A lower bound from an effective Hamiltonian: 5 electrons in 5 orbitals of Fe(CH₃)O with its Fe–O bond stretched to 2.45 Å

Fe(CH₃)O, linear at the metal, with its Fe–O bond stretched from 1.61 to 2.45 Å. Its heavy atoms lie along y. We keep 5 electrons in 5 atom-centred combinations of ROHF/def2-SVP orbitals of the quartet, and freeze the other 38. They are 1 = d(Fe→O), 2 = p(O→Fe), 3 = dxy(Fe), 4 = dyz(Fe), 5 = d(Fe).
H = Σ h_pq E_pq + ½ Σ (pq|rs) (E_pq E_rs − δ_qr E_ps), where E_pq = a†_p↑ a_q↑ + a†_p↓ a_q↓. It is defined by these rounded integrals, in millihartree, with h_pq = h_qp and (pq|rs) = (qp|rs) = (rs|pq). Any others are small, and are set to zero.
h11 = −3348, h22 = −1212, h33 = −3525, h44 = −3526, h55 = −3454, h12 = −8, h13 = 2, h35 = −6
(11|11) = 778, (11|22) = 234, (11|33) = 790, (11|44) = 790, (11|55) = 764, (22|22) = 782, (22|33) = 228, (22|44) = 228, (22|55) = 221, (33|33) = 897, (33|44) = 828, (33|55) = 828, (44|44) = 897, (44|55) = 828, (55|55) = 897
(12|12) = 3, (13|13) = 22, (14|14) = 22, (15|15) = 36, (34|34) = 34, (35|35) = 35, (45|45) = 35
(11|12) = 14, (11|35) = 3, (22|12) = 14, (22|35) = 1, (33|12) = 15, (33|15) = −17, (33|25) = −1, (44|12) = 15, (44|13) = −2, (44|15) = 17, (44|25) = 1, (55|12) = 15, (55|13) = 1
(13|15) = −1, (13|23) = 1, (13|35) = 8, (14|24) = 1, (14|34) = 1, (14|45) = −8, (15|25) = 1, (15|35) = −1

The aim is a lower bound on the lowest quartet level of one symmetry from a small matrix. The search is for the few configurations that have to be treated exactly. The exact low levels and their states were computed first, by diagonalization. No proof relies on them, but they were used to pose the problem, and help to choose the symmetry, where to start, which bounds to try or keep and when to stop. A ket such as |uduuu⟩ is the normalized, spin-adapted configuration with those occupations n1, n2, …, where u and d are single electrons that raise and lower the running spin by ½ (Condon–Shortley phases, creators in orbital order). Numbers are shown rounded, so 0.00 need not be exactly zero, and bounds are rounded outwards. Any number whose inputs aren't all shown comes from unrounded values, and a list of the lowest or largest may stop within a tie.

Setting up
Every term of H conserves the parity of n4. E₁ ≤ E₂ ≤ … are the levels of H on the 16 quartet configurations of 5 electrons with n4 odd.
Measure energies from ⟨uduuu|H|uduuu⟩ = −9467. The mean field of |uduuu⟩, F_pq = h_pq + Σ_r n_r [(pq|rr) − ½(pr|rq)], has F11 = −422.5, F22 = 88.5, F33 = −448, F44 = −449, F55 = −417.5 and F12 = 49.5, with the rest at most 1.5 in size.
The lowest diagonal energies:
  |uduuu⟩ at 0
  ⟨20uuu|H|20uuu⟩ = F11 − F22 + ½(11|11) + ½(22|22) − (11|22) − (12|12) = −422.5 − 88.5 + ½·778 + ½·782 − 234 − 3 = 32 (p(O→Fe) → d(Fe→O))
  ⟨uuduu|H|uuduu⟩ = −2(12|12) + (13|13) − ⅓(14|14) − ⅓(15|15) + ⅔(34|34) + ⅔(35|35) = −2·3 + 22 − ⅓·22 − ⅓·36 + ⅔·34 + ⅔·35 = 42.7
  ⟨uuudu|H|uuudu⟩ = −2(12|12) − ½(13|13) + (5/6)(14|14) − (5/12)(15|15) + (4/3)(34|34) + (1/12)(35|35) + ¾(45|45) = −2·3 − ½·22 + (5/6)·22 − (5/12)·36 + (4/3)·34 + (1/12)·35 + ¾·35 = 60.8
  |0u2uu⟩ at 63, |u02uu⟩ at 76

Round 1
Gershgorin's theorem, with positive weights w, comes from a square (w_g c_f ± w_f c_g)² in the amplitudes of each two coupled configurations. Outside a chosen model space, it puts H above the diagonal matrix G_f = H_ff − R_f/w_f, with R_f = Σ |H_fg| w_g over the others outside. If the model space has m configurations, then by min-max level m + 1 is at least the lowest row G_f.
Take |uduuu⟩ as the model space. Equal weights give:
  |20uuu⟩: 32 − (3 to |02uuu⟩ + 2.0 to |uuduu⟩ + 1.44 to |uuudu⟩ + 2.1 to 2 others) = 23
  |uuduu⟩: 43 − (26 to |uuudu⟩ + 16 to |uuuud⟩ + 6.5 to |2uuu0⟩ + 15.5 to 7 others) = −21
  |0u2uu⟩: 63 − (49 to |u02uu⟩ + 22 to |2u0uu⟩ + 17 to |uu2u0⟩ + 18.2 to 7 others) = −43.2
The other 12 rows are at least 0. So E₂ ≥ −44. Ten targets for unequal weights were also tried in the fold below, but gain little or nothing.
Let i and j run over a model space, and on the span of the other configurations let H be at least a diagonal matrix with entries b_f > e. Completing the square in their amplitudes folds them into the effective Hamiltonian M_ij = H_ij − Σ_f H_if H_fj/(b_f − e) (Löwdin's partitioning). As H − e has no more negative eigenvalues than M − e, and M falls as e rises, level k is at least the lesser of e and M's k-th eigenvalue.
Fold into |uduuu⟩, with b_f = G_f and e = −83. This e is a round value near the best one, which was found numerically. The largest terms:
  |20uuu⟩: coupling 70; H_ff = 32, b_f − e = 106
  |uuuud⟩: coupling 28; H_ff = 86.5, b_f − e = 135
  |uuudu⟩: coupling 25; H_ff = 61, b_f − e = 83
  |uuduu⟩: coupling 36; H_ff = 43, b_f − e = 62
Then:
  M11 = 0 − 70²/106 − 36²/62 − 25²/83 − … = −84.65
So E₁ ≥ −84.7.
A configuration with the coupling v to M's eigenvector costs the bound v²/(b_f − e), against a second-order estimate of v²/(H_ff − e). Moving it into the model space should save about the difference, but moving in a low configuration may instead raise every b_f.
Candidates:
  |20uuu⟩: H_ff = 32, v = 70, cost 46, estimate 43
  |uuduu⟩: H_ff = 43, v = 36, cost 21, estimate 10
  |u02uu⟩: H_ff = 76, v = 0, cost 0, estimate 0
  |0u2uu⟩: H_ff = 63, v = −0.71, cost 0.013, estimate 0.003
Moving in each one, with a new scan of the targets for each, but keeping equal weights where they do nearly as well:
  |20uuu⟩, with t = 0: E₁ ≥ −80.17
  |uuduu⟩, with equal weights: E₁ ≥ −80.60
  |u02uu⟩, with t = −10: E₁ ≥ −81.97
  |0u2uu⟩, with t = 10: E₁ ≥ −82.60

Round 2
Take |uduuu⟩ and |20uuu⟩ as the model space. To reach a target t, start at w = 1 and keep raising each weight to the first whole number above R_f/(H_ff − t).
Take the target t = 0. Two rows fall short, needing 61/43 = 1.4 for |uuduu⟩ and 106/63 = 1.7 for |0u2uu⟩. The weights settle at 6 for |0u2uu⟩; 4 for |uuduu⟩ and |u02uu⟩; 3 for |uuudu⟩, |uu2u0⟩ and |2u0uu⟩; 2 for |uuuud⟩, |2uuu0⟩, |0uuu2⟩ and |uu0u2⟩; 1 elsewhere. For example:
  |0u2uu⟩: 63 − (49·4 to |u02uu⟩ + 22·3 to |2u0uu⟩ + 90 to 8 others)/6 = 4
Fold into |uduuu⟩ and |20uuu⟩, with b_f = G_f and e = −80.17. The largest terms:
  |uuuud⟩: couplings 28, −1.1; H_ff = 86.5, b_f − e = 109
  |uuudu⟩: couplings 25, −1.4; H_ff = 61, b_f − e = 83
  |uuduu⟩: couplings 36, −2.0; H_ff = 43, b_f − e = 85
  |u02uu⟩: couplings 0, −1; H_ff = 76, b_f − e = 80
  |02uuu⟩: couplings 70, 3; H_ff = 1054, b_f − e = 1118
Then:
  M11 = 0 − 36²/85 − 25²/83 − 28²/109 − … = −34.65
  M22 = 32 − 2.0²/85 − 1.4²/83 − 1²/80 − … = 31.89
  M12 = 70.00 + 36·2.0/85 + 25·1.4/83 + 28·1.1/109 + … = 71.41
M's lower triangle:
  |uduuu⟩: −34.65
  |20uuu⟩: 71.41, 31.89
Its eigenvalues are −80.16 and 77.40. So E₁ ≥ −80.17.
The eigenvector for E₁ is (0.84, −0.54). Candidates:
  |uuuud⟩: H_ff = 86.5, v = 24.6, cost 5.5, estimate 3.6
  |uuudu⟩: H_ff = 61, v = 22.1, cost 5.9, estimate 3.5
  |uuduu⟩: H_ff = 43, v = 31.3, cost 12, estimate 8.0
  |u02uu⟩: H_ff = 76, v = 0.54, cost 0.004, estimate 0.002
  |0u2uu⟩: H_ff = 63, v = −0.60, cost 0.004, estimate 0.0025
Moving in each pair, with a new scan of the targets for each, but keeping equal weights where they do nearly as well:
  |uuuud⟩ and |uuudu⟩, with equal weights: E₁ ≥ −79.97
  |uuuud⟩ and |uuduu⟩, with equal weights: E₁ ≥ −79.00
  |uuuud⟩ and |u02uu⟩, with t = 10: E₁ ≥ −79.53
  |uuuud⟩ and |0u2uu⟩, with t = 10: E₁ ≥ −79.25
  |uuudu⟩ and |uuduu⟩, with equal weights: E₁ ≥ −77.91
  |uuudu⟩ and |u02uu⟩, with t = 20: E₁ ≥ −80.22
  |uuudu⟩ and |0u2uu⟩, with t = 30: E₁ ≥ −78.78
  |uuduu⟩ and |u02uu⟩, with equal weights: E₁ ≥ −79.31
  |uuduu⟩ and |0u2uu⟩, with t = 40: E₁ ≥ −78.84
  |u02uu⟩ and |0u2uu⟩, with t = 10: E₁ ≥ −79.35

Round 3
Take |uduuu⟩, |20uuu⟩, |uuudu⟩ and |uuduu⟩ as the model space. Equal weights give:
  |0u2uu⟩: 63 − (49 to |u02uu⟩ + 22 to |2u0uu⟩ + 17 to |uu2u0⟩ + 16.1 to 5 others) = −41.1
  |u02uu⟩: 76 − (49 to |0u2uu⟩ + 3 to |u0uu2⟩ + 1 to |2u0uu⟩ + 1 to |uu2u0⟩) = 22
  |2u0uu⟩: 114 − (50 to |u20uu⟩ + 22 to |0u2uu⟩ + 17 to |uu0u2⟩ + 13 to 5 others) = 12
The other nine rows are at least 26. So E₅ ≥ −42.
Fold into |uduuu⟩, |20uuu⟩, |uuudu⟩ and |uuduu⟩, with b_f = G_f and e = −77.91. The largest terms:
  |2uuu0⟩: couplings 0, 0, −9.2, 6.5; H_ff = 117, b_f − e = 104
  |2u0uu⟩: couplings −0.71, 0, 0.87, −1.2; H_ff = 114, b_f − e = 90
  |uuuud⟩: couplings 28, −1.1, −11, −16; H_ff = 86.5, b_f − e = 158
  |02uuu⟩: couplings 70, 3, 1.4, 2.0; H_ff = 1054, b_f − e = 1130
  |0u2uu⟩: couplings −0.71, 0, −0.87, −1.2; H_ff = 63, b_f − e = 37
  |0uuu2⟩: couplings 0, 0, 9.2, −6.5; H_ff = 127, b_f − e = 110
Then:
  M11 = 0 − 28²/158 − 70²/1130 − 0.71²/37 − … = −9.50
  M22 = 32 − 1²/100 − 3²/1130 − 1.1²/158 = 31.97
  M33 = 60.83 − 9.2²/104 − 9.2²/110 − 11²/158 − … = 58.44
  M44 = 42.67 − 16²/158 − 6.5²/104 − 6.5²/110 − … = 40.25
  M14 = 35.80 + 28·16/158 − 70·2.0/1130 − 0.71·1.2/37 + … = 38.43
M's lower triangle:
  |uduuu⟩: −9.50
  |20uuu⟩: 70.02, 31.974
  |uuudu⟩: 27.19, −1.525, 58.438
  |uuduu⟩: 38.43, −2.157, −25.656, 40.25
Its eigenvalues are −77.90, 27.48, 76.56 and 95.03. So E₁ ≥ −77.91.

A trial state for E₁
Let ψ be the normalized lowest state in a trial space of selected configurations, with the mean μ (an upper bound), the residual r = (H − μ)ψ and the variance σ² = |r|². Select |uduuu⟩, |20uuu⟩, |uuudu⟩ and |uuduu⟩. Then μ = −70.0 and σ² = 3450. Here ψ = 0.76|uduuu⟩ − 0.53|20uuu⟩ − 0.30|uuduu⟩ − 0.21|uuudu⟩.
The largest |r| are 51 on |02uuu⟩, 29 on |uuuud⟩ and 0.54 on |uu2u0⟩. Add all above 20, which takes the trial space from four to six configurations. Then μ = −77.65 and σ² = 0.357.

Result
So E₁ lies in [−77.91, −77.6], a window of 0.31. Diagonalization gives E₁ = −77.6552 and E₂ = 15 (computed).

A second case: 5 electrons in 5 orbitals of Fe(CH₃)O with its Fe–O bond stretched to 1.80 Å

Fe(CH₃)O, linear at the metal, with its Fe–O bond stretched from 1.61 to 1.80 Å. Its heavy atoms lie along y. We keep 5 electrons in 5 atom-centred combinations of ROHF/def2-SVP orbitals of the quartet, and freeze the other 38. They are 1 = d(Fe→O), 2 = p(O→Fe), 3 = dxy(Fe), 4 = dyz(Fe), 5 = d(Fe).
Now H has these integrals:
h11 = −3440, h22 = −1864, h33 = −3483, h44 = −3483, h55 = −3417, h12 = 106, h13 = 1, h35 = −3
(11|11) = 893, (11|22) = 339, (11|33) = 857, (11|44) = 857, (11|55) = 826, (22|22) = 755, (22|33) = 327, (22|44) = 327, (22|55) = 305, (33|33) = 924, (33|44) = 853, (33|55) = 856, (44|44) = 924, (44|55) = 856, (55|55) = 932
(12|12) = 7, (13|13) = 26, (14|14) = 26, (15|15) = 38, (34|34) = 36, (35|35) = 36, (45|45) = 36
(11|12) = 14, (22|12) = −10, (33|12) = 17, (33|15) = −17, (44|12) = 17, (44|15) = 17, (55|12) = 17
(13|35) = 10, (14|45) = −10, (15|25) = 3

The aim is a lower bound on the lowest quartet level of one symmetry from a small matrix. The search is for the few configurations that have to be treated exactly. Again the exact levels and states were used to pose the problem, and help to choose the symmetry, where to start, which bounds to try or keep and when to stop.

Setting up
Every term of H conserves the parity of n4. E₁ ≤ E₂ ≤ … are the levels of H on the 16 quartet configurations of 5 electrons with n4 odd.
Measure energies from ⟨uduuu|H|uduuu⟩ = −9430. The mean field of |uduuu⟩ has F11 = −163, F22 = −192, F33 = −177, F44 = −177, F55 = −163 and F12 = 157.5, with the rest at most 3 in size.
The lowest diagonal energies:
  |uduuu⟩ at 0
  ⟨uuduu|H|uuduu⟩ = −2(12|12) + (13|13) − ⅓(14|14) − ⅓(15|15) + ⅔(34|34) + ⅔(35|35) = −2·7 + 26 − ⅓·26 − ⅓·38 + ⅔·36 + ⅔·36 = 38.7
  ⟨uuudu|H|uuudu⟩ = −2(12|12) − ½(13|13) + (5/6)(14|14) − (5/12)(15|15) + (4/3)(34|34) + (1/12)(35|35) + ¾(45|45) = −2·7 − ½·26 + (5/6)·26 − (5/12)·38 + (4/3)·36 + (1/12)·36 + ¾·36 = 56.8
  |0u2uu⟩ at 76, |uuuud⟩ at 78.5

Round 1
Take |uduuu⟩ as the model space. Equal weights give:
  |uuduu⟩: 39 − (26 to |uuudu⟩ + 16 to |uuuud⟩ + 8.2 to |2uuu0⟩ + 18 to 7 others) = −29
  |uuudu⟩: 57 − (26 to |uuduu⟩ + 11.5 to |2uuu0⟩ + 11.5 to |0uuu2⟩ + 14 to 5 others) = −6
  |0u2uu⟩: 76 − (171 to |u02uu⟩ + 26 to |2u0uu⟩ + 17 to |uu2u0⟩ + 14.2 to 3 others) = −152.2
  |0uuu2⟩: 131 − (171 to |u0uu2⟩ + 38 to |2uuu0⟩ + 12 to |uuudu⟩ + 15 to 4 others) = −105
The other 11 rows are at least −98. So E₂ ≥ −153. Ten targets for unequal weights were also tried in the fold below, but gain little or nothing.
Fold into |uduuu⟩, with b_f = G_f and e = −175. This e is a round value near the best one, which was found numerically. The largest terms:
  |20uuu⟩: coupling 240; H_ff = 507, b_f − e = 669
  |uuudu⟩: coupling 29; H_ff = 57, b_f − e = 169
  |uuduu⟩: coupling 41; H_ff = 39, b_f − e = 146
  |02uuu⟩: coupling 206; H_ff = 449, b_f − e = 611
Then:
  M11 = 0 − 240²/669 − 206²/611 − 41²/146 − … = −176.01
So E₁ ≥ −176.1.
Candidates:
  |2u0uu⟩: H_ff = 104, v = −0.71, cost 0.006, estimate 0.002
  |20uuu⟩: H_ff = 507, v = 240, cost 86, estimate 84
  |uuduu⟩: H_ff = 39, v = 41, cost 11, estimate 7.9
  |02uuu⟩: H_ff = 449, v = 206, cost 69, estimate 68
  |0u2uu⟩: H_ff = 76, v = −0.71, cost 0.022, estimate 0.002
Moving in each pair, with a new scan of the targets for each, but keeping equal weights where they do nearly as well:
  |2u0uu⟩ and |20uuu⟩, with equal weights: E₁ ≥ −173.01
  |2u0uu⟩ and |uuduu⟩, with equal weights: E₁ ≥ −174.15
  |2u0uu⟩ and |02uuu⟩, with equal weights: E₁ ≥ −172.12
  |2u0uu⟩ and |0u2uu⟩, with equal weights: E₁ ≥ −175.59
  |20uuu⟩ and |uuduu⟩, with equal weights: E₁ ≥ −171.48
  |20uuu⟩ and |02uuu⟩, with equal weights: E₁ ≥ −171.98
  |20uuu⟩ and |0u2uu⟩, with equal weights: E₁ ≥ −173.01
  |uuduu⟩ and |02uuu⟩, with equal weights: E₁ ≥ −170.88
  |uuduu⟩ and |0u2uu⟩, with equal weights: E₁ ≥ −174.15
  |02uuu⟩ and |0u2uu⟩, with equal weights: E₁ ≥ −172.12

Round 2
Take |uduuu⟩, |uuduu⟩ and |02uuu⟩ as the model space. Equal weights give:
  |uuudu⟩: 57 − (12 to |2uuu0⟩ + 11.5 to |0uuu2⟩ + 11 to |uuuud⟩ + 2.6 to 3 others) = 20
  |0u2uu⟩: 76 − (171 to |u02uu⟩ + 26 to |2u0uu⟩ + 17 to |uu2u0⟩ + 13 to 2 others) = −151
  |0uuu2⟩: 131 − (171 to |u0uu2⟩ + 38 to |2uuu0⟩ + 12 to |uuudu⟩ + 7 to 3 others) = −97
The other 10 rows are at least −96. So E₄ ≥ −151.
Fold into |uduuu⟩, |uuduu⟩ and |02uuu⟩, with b_f = G_f and e = −170.88. The largest terms:
  |2uuu0⟩: couplings 0, 8.2, 0; H_ff = 131, b_f − e = 101
  |20uuu⟩: couplings 240, −1.2, 7; H_ff = 507, b_f − e = 673
  |uuuud⟩: couplings 30, −16, 3.4; H_ff = 78.5, b_f − e = 228
  |uuudu⟩: couplings 29, −26, 0.87; H_ff = 57, b_f − e = 191
  |0uuu2⟩: couplings 0, −8.2, 0; H_ff = 131, b_f − e = 74
Then:
  M11 = 0 − 239.7²/673 − 29²/191 − 30²/228 − … = −93.805
  M22 = 38.67 − 26²/191 − 16²/228 − 8.2²/74 − … = 32.45
  M33 = 449 − 7²/673 − 3.4²/228 − 0.87²/191 − … = 448.87
  M12 = 40.99 + 29·26/191 + 30·16/228 + 240·1.2/673 + … = 47.31
  M13 = 205.77 − 240·7/673 − 30·3.35/228 − 29·0.87/191 = 202.70
M's lower triangle:
  |uduuu⟩: −93.80
  |uuduu⟩: 47.31, 32.45
  |02uuu⟩: 202.70, 1.58, 448.872
Its eigenvalues are −170.87, 41.60 and 516.79. So E₁ ≥ −170.88.
The eigenvector for E₁ is (0.93, −0.21, −0.30). Candidates:
  |2u0uu⟩: H_ff = 104, v = −0.39, cost 0.002, estimate 0.001
  |20uuu⟩: H_ff = 507, v = 221, cost 72, estimate 72
  |uuuud⟩: H_ff = 78.5, v = 30.2, cost 4.0, estimate 3.7
  |uuudu⟩: H_ff = 57, v = 32, cost 5.4, estimate 4.5
  |0u2uu⟩: H_ff = 76, v = −0.39, cost 0.008, estimate 0.001
Moving in each pair, with a new scan of the targets for each, but keeping equal weights where they do nearly as well:
  |2u0uu⟩ and |20uuu⟩, with equal weights: E₁ ≥ −170.65
  |2u0uu⟩ and |uuuud⟩, with equal weights: E₁ ≥ −170.65
  |2u0uu⟩ and |uuudu⟩, with equal weights: E₁ ≥ −170.24
  |2u0uu⟩ and |0u2uu⟩, with equal weights: E₁ ≥ −170.87
  |20uuu⟩ and |uuuud⟩, with equal weights: E₁ ≥ −170.54
  |20uuu⟩ and |uuudu⟩, with equal weights: E₁ ≥ −170.05
  |20uuu⟩ and |0u2uu⟩, with equal weights: E₁ ≥ −170.65
  |uuuud⟩ and |uuudu⟩, with equal weights: E₁ ≥ −170.03
  |uuuud⟩ and |0u2uu⟩, with equal weights: E₁ ≥ −170.64
  |uuudu⟩ and |0u2uu⟩, with equal weights: E₁ ≥ −170.24

Round 3
Take |uduuu⟩, |uuduu⟩, |02uuu⟩, |uuuud⟩ and |uuudu⟩ as the model space. Equal weights give:
  |0u2uu⟩: 76 − (171 to |u02uu⟩ + 26 to |2u0uu⟩ + 17 to |uu2u0⟩ + 13 to 2 others) = −151
  |uu2u0⟩: 103 − (36 to |uu0u2⟩ + 17 to |0u2uu⟩ + 10 to |2u0uu⟩ + 1 to |2uuu0⟩) = 39
  |2u0uu⟩: 104 − (144 to |u20uu⟩ + 26 to |0u2uu⟩ + 17 to |uu0u2⟩ + 13 to 2 others) = −96
The other eight rows are at least −85. So E₆ ≥ −151.
Fold into |uduuu⟩, |uuduu⟩, |02uuu⟩, |uuuud⟩ and |uuudu⟩, with b_f = G_f and e = −170.03. The largest terms:
  |2uuu0⟩: couplings 0, 8.2, 0, 0, −12; H_ff = 131, b_f − e = 112
  |20uuu⟩: couplings 240, −1.2, 7, −3.4, −0.87; H_ff = 507, b_f − e = 676
  |uu2u0⟩: couplings 0, −2.4, 0, 3.4, 0.87; H_ff = 103, b_f − e = 209
  |uu0u2⟩: couplings 0, −2.4, 0, 3.4, 0.87; H_ff = 131, b_f − e = 237
  |0u2uu⟩: couplings −0.71, −1.2, 0, 0, 0; H_ff = 76, b_f − e = 19
  |0uuu2⟩: couplings 0, −8.2, 0, 0, 12; H_ff = 131, b_f − e = 85
Then:
  M11 = 0 − 239.7²/676 − 0.71²/19 − 0.71²/74 = −85.03
  M22 = 38.67 − 8.2²/85 − 8.2²/112 − 1.2²/19 − … = 37.13
  M33 = 449 − 7²/676 − 1²/514 = 448.93
  M44 = 78.50 − 3.4²/209 − 3.4²/237 − 3.4²/676 = 78.38
  M13 = 205.77 − 239.7·7/676 = 203.29
M's lower triangle:
  |uduuu⟩: −85.03
  |uuduu⟩: 41.37, 37.13
  |02uuu⟩: 203.29, 1.24, 448.926
  |uuuud⟩: 31.23, −15.45, 3.39, 78.38
  |uuudu⟩: 29.29, −23.724, 0.87, −11.00, 54.07
Its eigenvalues are −170.03, 29.39, 70.79, 84.82 and 518.50. So E₁ ≥ −170.03.

A trial state for E₁
Select |uduuu⟩, |uuduu⟩, |02uuu⟩, |uuuud⟩ and |uuudu⟩. Then μ = −103.8 and σ² = 41700. Here ψ = 0.86|uduuu⟩ − 0.32|02uuu⟩ − 0.30|uuduu⟩ − 0.21|uuudu⟩ − 0.17|uuuud⟩.
The largest |r| are 204 on |20uuu⟩, 0.32 on |u20uu⟩ and 0.24 on |2u0uu⟩. Add all above 100, which takes the trial space from five to six configurations. Then μ = −169.9 and σ² = 0.457.

Result
So E₁ lies in [−170.03, −169.9], a window of 0.13. Diagonalization gives E₁ = −169.9279 and E₂ = 5 (computed).